Rydberg blockade on a 10-site fragment of the simple cubic lattice, at detuning Δ = 1.5

Among 10 atoms, the blockaded pairs are 1–2, 1–4, 2–3, 2–5, 3–6, 4–5, 4–8, 5–6, 5–7, 5–9, 6–10, 8–9, 9–10. No such pair may be doubly excited. In units of half the Rabi frequency, H = −Σ σˣᵢ − Δk on the allowed configurations, where k counts excited atoms and Δ = 1.5. Bound the lowest energy E₀.

Bounds, including those on Hψ/ψ, ⟨k⟩ and the cliques' levels, are rounded outwards (lower ones down, upper ones up). Widths come from the printed bounds.

Keeping the blockade only inside the cliques {1,4}, {2,3}, {5,7}, {6,10}, {8,9} enlarges the space, which can only lower the energy. Each clique is then a superatom whose drive grows as √size, with lowest level −(1.5 + √(2.25 + 4×2))/2 > −2.351, so E₀ ≥ −5×2.351 = −11.755.

Off-diagonal elements are ≤ 0, so E₀ ≥ min Hψ/ψ for any ψ > 0 (Barta). The N(k) configurations with k excitations leave at most F(k) atoms free to be excited. Take ψ = 1.17ᵏ. Then Hψ/ψ (last column) is lowest for an excited set that leaves the most free:
k | N | such a set | its free atoms | F | −k/1.17 − 1.5k − 1.17F ≥
0 | 1 | {} | {1…10} | 10 | −11.7
1 | 10 | {7} | {1,2,3,4,6,8,9,10} | 8 | −11.72
2 | 32 | {1,3} | {5,7,8,9,10} | 5 | −10.56
3 | 42 | {1,3,7} | {8,9,10} | 3 | −10.58
4 | 22 | {1,3,8,10} | {5,7} | 2 | −11.76
5 | 3 | {1,3,5,8,10} | {} | 0 | −11.78
So this ψ gives E₀ ≥ −11.78. From above, ψ = 1.5ᵏ weights the rows by N×2.25ᵏ ≈ 1, 22.5, 162, 478, 564, 173. The unrounded weights give ⟨k⟩ ≥ 3.499, so E₀ ≤ −(1.5 + 2/1.5)⟨k⟩ ≤ −9.91.

Now let ψ be any function of k. Barta gives E₀ ≥ −11.31 if every ratio r(k) = ψ(k+1)/ψ(k) has F(k)r(k) ≤ 11.31 − 1.5k − k/r(k−1). Rounding each down:
  r(0) = 11.31/10 → 1.131
  r(1) = (11.31 − 1.5 − 1/1.131)/8 → 1.115
  r(2) = (11.31 − 3 − 2/1.115)/5 → 1.303
  r(3) = (11.31 − 4.5 − 3/1.303)/3 → 1.502
  r(4) = (11.31 − 6 − 4/1.502)/2 → 1.323
and finally 11.31 − 7.5 − 5/1.323 ≈ 0.031 ≥ 0. This is a tridiagonal eigenproblem with squared off-diagonals (k+1)F(k) = 10, 16, 15, 12, 10. Rayleigh's upper bound replaces F(k) by its mean (k+1)N(k+1)/N(k), giving 10, 2²×32/10 ≈ 12.8, 3²×42/32 ≈ 11.8, 4²×22/42 ≈ 8.38, 5²×3/22 ≈ 3.41.

Barta's and Rayleigh's bounds, each optimized separately, with parameters counted after symmetry and widths relative to the 2.9006 that driving provably gains below −7.5:
  ψ(k), from the two tridiagonal eigenvalues (5 parameters): [−11.3007, −9.9739], 46%
  a factor per excited atom (4 parameters): [−11.7540, −10.3905], 47%
  × a function of k (8 parameters): [−11.0490, −10.3914], 23%
  × a factor per free atom (11 parameters): [−10.5454, −10.3970], 5.1%
  × second-neighbour pair factors (15 parameters): [−10.5042, −10.3978], 3.7%
  eigenvector (all 110 configurations): [−10.4007, −10.4006]

Elsewhere ψ(k) gives [−2.24, −2.11] at Δ = −4, [−6.63, −5.85] at Δ = 0, [−13.29, −11.88] at Δ = 2 and [−100.50, −100.17] at Δ = 20. For large Δ the ends approach −5Δ − 10/Δ and −5Δ − 3.41/Δ.